Rydberg blockade on a 13-site fragment of the simple cubic lattice, at detuning Δ = 4

Among 13 atoms, the blockaded pairs are 1–3, 1–5, 2–3, 2–6, 3–7, 4–5, 4–6, 5–7, 6–7, 7–8, 7–9, 7–11, 8–10, 8–12, 9–10, 9–13, 11–12, 11–13. No such pair may be doubly excited. In units of half the Rabi frequency, H = −Σ σˣᵢ − Δk on the allowed configurations, where k counts excited atoms and Δ = 4. Bound the lowest energy E₀.

Bounds, including those on Hψ/ψ, ⟨k⟩ and the cliques' levels, are rounded outwards (lower ones down, upper ones up). Widths come from the printed bounds.

Keeping the blockade only inside the cliques {1,5}, {2}, {3,7}, {4,6}, {8,12}, {9,10}, {11,13} enlarges the space, which can only lower the energy. Each clique is then a superatom whose drive grows as √size, with lowest level −(4 + √(16 + 4×2))/2 > −4.45 and −(4 + √(16 + 4×1))/2 > −4.237, so E₀ ≥ −6×4.45 − 4.237 = −30.937.

Off-diagonal elements are ≤ 0, so E₀ ≥ min Hψ/ψ for any ψ > 0 (Barta). The N(k) configurations with k excitations leave at most F(k) atoms free to be excited. Take ψ = 2.38ᵏ. Then Hψ/ψ (last column) is lowest for an excited set that leaves the most free:
k | N | such a set | its free atoms | F | −k/2.38 − 4k − 2.38F ≥
0 | 1 | {} | {1…13} | 13 | −30.94
1 | 13 | {1} | {2,4,6…13} | 10 | −28.23
2 | 60 | {1,2} | {4,7…13} | 8 | −27.89
3 | 127 | {1,2,4} | {7…13} | 7 | −29.93
4 | 125 | {1,2,4,10} | {7,11,12,13} | 4 | −27.21
5 | 51 | {1,2,4,7,10} | {12,13} | 2 | −26.87
6 | 10 | {1,2,4,7,10,12} | {13} | 1 | −28.91
7 | 1 | {1,2,4,7,10,12,13} | {} | 0 | −30.95
So this ψ gives E₀ ≥ −30.95. From above, ψ = 6.3ᵏ weights the rows by N×39.69ᵏ, mostly k = 5 (2.5%), k = 6 (19.6%) and k = 7 (77.7%). The unrounded weights give ⟨k⟩ ≥ 6.748, so E₀ ≤ −(4 + 2/6.3)⟨k⟩ ≤ −29.13.

Now let ψ be any function of k. Barta gives E₀ ≥ −29.68 if every ratio r(k) = ψ(k+1)/ψ(k) has F(k)r(k) ≤ 29.68 − 4k − k/r(k−1). Rounding each down:
  r(0) = 29.68/13 → 2.283
  r(1) = (29.68 − 4 − 1/2.283)/10 → 2.524
  r(2) = (29.68 − 8 − 2/2.524)/8 → 2.61
  r(3) = (29.68 − 12 − 3/2.61)/7 → 2.361
  r(4) = (29.68 − 16 − 4/2.361)/4 → 2.996
  r(5) = (29.68 − 20 − 5/2.996)/2 → 4.005
  r(6) = (29.68 − 24 − 6/4.005)/1 → 4.181
and finally 29.68 − 28 − 7/4.181 ≈ 0.0058 ≥ 0. This is a tridiagonal eigenproblem with squared off-diagonals (k+1)F(k) = 13, 20, 24, 28, 20, 12, 7. Rayleigh's upper bound replaces F(k) by its mean (k+1)N(k+1)/N(k), giving 13, 2²×60/13 ≈ 18.5, 3²×127/60 ≈ 19.1, 4²×125/127 ≈ 15.7, 5²×51/125 ≈ 10.2, 6²×10/51 ≈ 7.06, 7²×1/10 ≈ 4.90.

Or each excited atom brings its own factor:
atoms | neighbours | factor | true occupation ≈
1, 2, 4, 10, 12, 13 | 1: {3,5} | 3.44 | 0.95
3, 5, 6, 8, 9, 11 | 3: {1,2,7} | 0.99 | <0.0001
7 | 7: {3,5,6,8,9,11} | 3.44 | 0.95
Of the 388 configurations, none is worse than the first of these three:
  {3,5,6,8,9,11} excited, none free: −24 − 6/0.99 ≥ −30.061
  {1,2,4,7,10,12,13} excited, none free: −28 − 7/3.44 ≥ −30.035
  none excited, all free: −7×3.44 − 6×0.99 ≥ −30.020
So E₀ ≥ −30.061, against −30.95 with one factor.

Barta's and Rayleigh's bounds, each optimized separately, with parameters counted after symmetry and widths relative to the 1.652578 that driving provably gains below −28:
  ψ(k), from the two tridiagonal eigenvalues (7 parameters): [−29.6759, −29.1417], 32%
  a factor per excited atom (3 parameters): [−30.0357, −29.6525], 23%
  × a function of k (9 parameters): [−29.6579, −29.6525], 0.33%
  × a factor per free atom (12 parameters): [−29.65273, −29.65257], 0.0097%
  × second-neighbour pair factors (15 parameters): [−29.652590, −29.652578], <0.001%
  eigenvector (all 388 configurations): [−29.652579, −29.652578]

Eigenvectors also give E₀ ≥ −28.0002 at Δ = 3.75 and −31.3149 at 4.25. By concavity in Δ, the ground state's ⟨k⟩ lies between 4(29.652578 − 28.0002) = 6.609512 and 4(31.3149 − 29.652578) = 6.649288. So a measurement finds the one maximum independent set with probability ≥ ⟨k⟩ − 6 ≥ 0.609512 (numerically 0.68).